A moment hierarchy for spins 1/2 on a 5×5 grid

All 25 sites have spin s = 1/2. H = Σ J Sᵢ·Sⱼ over 40 bonds:
J = 1 on the path 1–2–…–5, the path 6–7–…–10, the path 11–12–…–15, the path 16–17–…–20, the path 21–22–…–25, 1–6, 2–7, 3–8, 4–9, 5–10, 6–11, 7–12, 8–13, 9–14, 10–15, 11–16, 12–17, 13–18, 14–19, 15–20, 16–21, 17–22, 18–23, 19–24, 20–25
It has 3.4×10⁷ states and 8 site symmetries. Enclose its ground-state energy E₀.

Bounds are rounded outwards (lower ones down, upper ones up). Gaps and percentages come from the printed bounds.

Luttinger–Tisza. As a matrix, J + diag(μ) ⪰ 0 for μ = 2 on {1,5,21,25}, 3 on {2,3,4,6,10,11,15,16,20,22,23,24} and 4 on {7,8,9,12,13,14,17,18,19}. Then H + ½Σ μSᵢ² is a sum of squares, and E₀ ≥ −½Σ μ s(s+1) = −½(4×2×0.75 + 12×3×0.75 + 9×4×0.75) ≥ −30.000. With s² instead, unentangled states have ⟨H⟩ ≥ −10.000.

Or split H into solvable pieces and their symmetry images, and add up the minima. S(A) sums the spins on the sites A:
  S₈·S(3,7,9,13) ≥ −(1/2)×(2 + 1) = −1.5; likewise S₁₂·S(7,11,13,17), S₁₄·S(9,13,15,19) and S₁₈·S(13,17,19,23)
  S₂·S(1,3,7) ≥ −(1/2)×(3/2 + 1) = −1.25 [8 images]
So E₀ ≥ −4×1.5 − 8×1.25 = −16. Luttinger–Tisza's optimum would make S₈·S(3,7,9,13) ≈ −3.0, below its minimum.

Singlets on 2–3, 4–5, 6–11, 7–12, 8–13, 9–14, 10–15, 16–21, 17–22, 18–23, 19–24, 20–25 give E₀ ≤ −12×0.75 = −9.

Matrix-product states of spin 1/2 keeping 10, 30, 100 and 300 multiplets (8 s) certify E₀ ≤ −14.577, −14.688, −14.696 and −14.696. From below, minimize ⟨H⟩ over moments that obey ⟨O†O⟩ ≥ 0 for O in a growing span of operators, and two commutator conditions that any ground state meets. Quadratics are Sᵢ·Sⱼ, Sᵢ×Sⱼ and the symmetric traceless tensors SᵢᵃSⱼᵇ. Gaps are relative to the best trial energy, −14.696:
  the identity and the 25 spins, which is Luttinger–Tisza with the best μ (49 moments, <0.1 s): E₀ ≥ −30.000, gap 104%
  + quadratics on the 40 bonds (329 moments, 0.2 s): E₀ ≥ −15.365, gap 4.6%
  + quadratics on 102 pairs within distance 2 (1578 moments, 3 s): E₀ ≥ −15.169, gap 3.2%
  + ⟨[H, Sᵢ·Sⱼ×Sₖ]⟩ = 0 on connected sites (1578 moments, 3 s): E₀ ≥ −15.163, gap 3.2%
  + ⟨[O†, [H, O]]⟩ ≥ 0 on bonds (1578 moments, 2 s): E₀ ≥ −15.123, gap 2.9%
So −0.6050 ≤ E₀/25 ≤ −0.5878. Entanglement gains at least −10 + 14.696 = 4.696, and the enclosure's width, 0.427, is 9.1% of that.

The quadratics gain 14.831 in reaching −15.169. That bound falls to −15.176 (under 1% of the gain lost) without Sᵢ·Sⱼ, falls to −15.504 (2% of the gain lost) without Sᵢ×Sⱼ and barely changes without the tensors.

Uncertified mean ⟨Sᵢ·Sⱼ⟩ in the last relaxation (trial state in brackets), for 68 of the 300 pairs:
  distance 1: −0.453 (−0.447) on 8 pairs like 1–2, −0.372 (−0.351) on 8 pairs like 2–3, −0.362 (−0.365) on 8 pairs like 2–7, −0.392 (−0.392) on 4 pairs like 3–8, −0.335 (−0.316) on 8 pairs like 7–8, −0.345 (−0.325) on 4 pairs like 8–13
  distance 2: 0.190 (0.185) on 8 pairs like 1–3
  distance 3: −0.146 (−0.131) on 8 pairs like 1–4
  distance 4: 0.106 (0.112) on 4 pairs like 1–5
  distance 5: −0.121 (−0.106) on 8 pairs like 1–10
The pieces' gap of 8.9% arises as the trial state's unrounded correlations give S₈·S(3,7,9,13) ≈ −1.35 against −1.5 and S₂·S(1,3,7) ≈ −1.16 against −1.25.

With ⟨H⟩ at most the trial energy, quadratics and commutators certify that in any ground state ⟨Sᵢ·Sⱼ⟩, averaged over the 8 pairs like 7–8, is in [−0.39, −0.235], out of [−0.75, 0.25]. Likewise S(S+1) ≤ 6.8, so the total spin is at most 3/2. As no loop is frustrated, Lieb–Mattis does better, and gives exactly 1/2.